Eight impenetrable particles of unequal masses

Point particles of masses 3, 4, 3, 2, 1, 1, 6 and 4 keep that order in a hard box of length 1. H = −Σ(1/mᵢ)∂ᵢ², and ψ vanishes at every contact, so this is a billiard in an 8-simplex. Bound its ground energy E, in units of π².

Bounds are rounded outwards (lower ones down, upper ones up). Percentages come from the printed bounds.

Equal masses m are free fermions with E = 204/m, and adding mass lowers E, so 34 ≤ E ≤ 204.

Let s₀, …, s₈ be the gaps. Their product φ is positive, and its local energy Hφ/φ, whose minimum is a lower bound (Barta), is 2/(3s₀s₁) + 1/(2s₁s₂) + 2/(3s₂s₃) + 1/(s₃s₄) + 2/(s₄s₅) + 2/(s₅s₆) + 1/(3s₆s₇) + 1/(2s₇s₈). Apply AM–GM with the weights (6, 4, 5, 5, 7, 8, 2, 6)/43. The resulting monomial is least at s = (6, 10, 9, 10, 12, 15, 10, 8, 6)/86, so π²E ≥ 8×43³/(6¹²·7⁷·8¹⁶·9⁹·10³⁵·12¹⁴·15²⁰·16⁴·18⁶·24⁶)^(1/43), or E ≥ 53.28.

Dropping the kinetic energy of every (k + 1)-th particle turns it into a wall that may stand anywhere. A block between walls costs e/length², and by Hölder the blocks together cost at least (Σ∛e)³. Unequal blocks are triangles and tetrahedra, certified by finite elements. Their e and all cube roots are rounded down.

k | frozen particles | blocks' masses and e | cost
1 | 1, 3, 5, 7 | (4) 1/4; (2) 1/2; (1) 1; (4) 1/4 | (0.629 + 0.793 + 1 + 0.629)³ ≥ 28.40
1 | 2, 4, 6, 8 | (3) 1/3; (3) 1/3; (1) 1; (6) 1/6 | (0.693 + 0.693 + 1 + 0.550)³ ≥ 25.30
2 | 1, 4, 7 | (4, 3) 1.450; (1, 1) 5; (4) 1/4 | (1.131 + 1.709 + 0.629)³ ≥ 41.74
2 | 2, 5, 8 | (3) 1/3; (3, 2) 2.062; (1, 6) 2.475 | (0.693 + 1.272 + 1.352)³ ≥ 36.49
2 | 3, 6 | (3, 4) 1.450; (2, 1) 3.643; (6, 4) 1.031 | (1.131 + 1.538 + 1.010)³ ≥ 49.79
3 | 1, 5 | (4, 3, 2) 4.953; (1, 6, 4) 5.857 | (1.704 + 1.802)³ ≥ 43.09
3 | 2, 6 | (3) 1/3; (3, 2, 1) 8.116; (6, 4) 1.031 | (0.693 + 2.009 + 1.010)³ ≥ 51.14
3 | 3, 7 | (3, 4) 1.450; (2, 1, 1) 11.25; (4) 1/4 | (1.131 + 2.240 + 0.629)³ ≥ 64.00
3 | 4, 8 | (3, 4, 3) 4.304; (1, 1, 6) 8.718 | (1.626 + 2.058)³ ≥ 49.99

Each particle moves in k of its k + 1 rows, so E ≥ 28.40 + 25.30 ≥ 53.70, E ≥ (41.74 + 36.49 + 49.79)/2 ≥ 64.01 and E ≥ (43.09 + 51.14 + 64.00 + 49.99)/3 ≥ 69.40. From above, try Πsᵃ, with a power a for each gap.

gap | adjacent Σ1/m | a | Σ(1/m)/(2a − 1) | mean s
s₀ | 1/3 | 1 | 1/3 | 3/34 = 0.088
s₁ | 1/3 + 1/4 = 7/12 | 5/4 | 7/18 | 3.5/34 = 0.103
s₂ | 1/4 + 1/3 = 7/12 | 5/4 | 7/18 | 3.5/34 = 0.103
s₃ | 1/3 + 1/2 = 5/6 | 3/2 | 5/12 | 4/34 = 0.118
s₄ | 1/2 + 1 = 3/2 | 7/4 | 3/5 | 4.5/34 = 0.132
s₅ | 1 + 1 = 2 | 2 | 2/3 | 5/34 = 0.147
s₆ | 1 + 1/6 = 7/6 | 3/2 | 7/12 | 4/34 = 0.118
s₇ | 1/6 + 1/4 = 5/12 | 5/4 | 5/18 | 3.5/34 = 0.103
s₈ | 1/4 | 1 | 1/4 | 3/34 = 0.088

With Σ(2a + 1) = 34 and the fourth column's sum, Dirichlet's integral gives π²E ≤ 33×32×(703/180)/4. A polynomial factor improves on it:

degree | terms | E ≤ | excess over 69.40 | time
0 | 1 | 104.5 | 51% | 9 ms
1 | 9 | 102.6 | 48% | 7 ms
2 | 45 | 95.02 | 37% | 10 ms
3 | 165 | 92.16 | 33% | 50 ms

So 69.40 ≤ E ≤ 92.16, where the lower bound is that of k = 3. The last trial state has the mean gaps (0.085, 0.101, 0.102, 0.116, 0.141, 0.156, 0.128, 0.092, 0.079).